Bounds on the magnetization curve of the mixed-spin (1, 1/2) Heisenberg antiferromagnet on the anisotropic kagome lattice, J = (1, 1/3)

Spins 1 (A sites) and 1/2 (B sites) sit on the infinite anisotropic kagome lattice. Its 2D cell has three sites (A, B1, B2), and B1(0,1) is B1 shifted by (0,1) cells. Each cell's six bonds form two symmetry classes:
class 1, J₁ = 1: A–B1, A–B1(0,1), A–B2, A–B2(−1,1) (making a connected net)
class 2, J₂ = 1/3: B1–B2, B1–B2(−1,0) (making chains)
H = Σ J Sᵢ·Sⱼ − h Σ Sᶻᵢ counts each bond once, with ħ = 1. Bound the ground-state energy per site e at every h ≥ 0, and the field h* at which all spins become polarized.

Decimal bounds and ranges are rounded outwards (lower ends down, upper ends up). Gaps and the trial energy's size come from the rounded bounds.

Let c₁, c₂ be the mean of ⟨S·S⟩ over each class, and m that of ⟨Sᶻ⟩, which by site letter is m = (1/3)m(A) + (2/3)m(B). Then e = (4/3)c₁ + (2/9)c₂ − hm. A piece with total spin T has Tᶻ ≤ T, so any rising line under its levels, plotted against T, is an operator inequality in Tᶻ. Averaged over the piece's symmetry copies, it holds for these means in any state. S₁, S₂, … are a piece's spins as listed, and a sum of spins shares its letter with its quantum number.

The bond B1–A has levels −1, 1/2 at T = 1/2, 3/2, so c₁ ≥ max[−1, (3/2)m(A) + (3/2)m(B) − 7/4].
The bond B1–B2 has levels −3/4, 1/4 at T = 0, 1, so c₂ ≥ max[−3/4, 2m(B) − 3/4].
(a) On the triangle {B1, B2, A}, T = S₁+S₂+S₃ gives S₁·S₂ + S₁·S₃ + S₂·S₃ = (1/2)T(T+1) − 7/4. Its lowest level for each T is −7/4, −3/4, 5/4 at T = 0, 1, 2, and Tᶻ averages to m(A) + 2m(B). So
  2c₁ + c₂ ≥ max[−7/4, m(A) + 2m(B) − 7/4, 2m(A) + 4m(B) − 11/4].
(b) On the two-arm star {B1, A, A(0,−1)}, K = S₂+S₃ and T = S₁+K give S₁·K = (1/2)T(T+1) − (1/2)K(K+1) − 3/8. Its lowest level for each T is −1, −3/2, 1 at T = 1/2, 3/2, 5/2, and Tᶻ averages to 2m(A) + m(B). So
  2c₁ ≥ max[−3/2, 5m(A) + (5/2)m(B) − 21/4].

Minimizing e under these, with c₁ ≤ 1/2, c₂ ≤ 1/4, |m(A)| ≤ 1 and |m(B)| ≤ 1/2, gives a broken line:
h | optimal c₁, c₂ | optimal m(A), m(B) | e ≥
0 to 2/3 | −3/4, −1/4 | −1/2, 1/4 | −19/18
2/3 to 2 | −3/4, 1/4 | 5/6, −1/6 | −17/18 − (1/6)h
2 to 4 | −1/2, 1/4 | 2/3, 1/6 | −11/18 − (1/3)h
above 4 | 1/2, 1/4 | 1, 1/2 | 13/18 − (2/3)h
As e is concave in h, and its slope is at least −2/3, only the corners need proof, each by a positive combination of the inequalities:
  h = 0: e = (2/9)(2c₁ + c₂) + (8/9)c₁ ≥ −7/18 − 2/3 = −19/18
  h = 2/3: e = (2/9)(2c₁ + c₂ − m(A) − 2m(B)) + (8/9)c₁ ≥ −7/18 − 2/3 = −19/18
  h = 2: e = (4/9)(−c₂) + (2/3)(2c₁ + c₂ − m(A) − 2m(B)) ≥ −1/9 − 7/6 = −23/18
  h = 4: e = (4/9)(−c₂) + (2/3)(2c₁ + c₂ − 2m(A) − 4m(B)) ≥ −1/9 − 11/6 = −35/18

Trial states give upper bounds. In the cone state the spins have azimuth 0° at A, 180° at B1, 180° at B2 in every cell, and one polar angle θ. So e ≤ −(11/18) sin²θ + (13/18) cos²θ − (2/3)h cos θ, which is least at cos θ = (1/4)h, up to 1.
State 1 has A down and the rest up: c₁ = −1/2, c₂ = 1/4 and m = 0, so e ≤ −11/18.
State 2 has all spins up: c₁ = 1/2, c₂ = 1/4 and m = 2/3, so e ≤ 13/18 − (2/3)h.

The pieces are added one at a time below. Gaps are relative to 0.611, the size of the trial energy at h = 0. The last column is what the inequalities allow once e is at most the trial energy, before that is rounded.
h | e ≥ from bonds | with (a) | with (b) | e ≤ | gap | m over its saturated value
0 | −1.500 | −1.278 | −1.056 | −0.611 (state 1) | 73% | ≤ 0.50
1 | −1.667 | −1.278 | −1.112 | −0.694 (cone) | 68% | ≤ 0.63
2 | −1.945 | −1.278 | −1.278 | −0.944 (cone) | 55% | ≤ 0.75
3 | −2.278 | −1.612 | −1.612 | −1.361 (cone) | 41% | 0.19 to 0.88

Above h = 4 the lower bound equals the polarized state's energy, so h* ≤ 4. The cone is lower than that state up to h = 4. So h* = 4 exactly.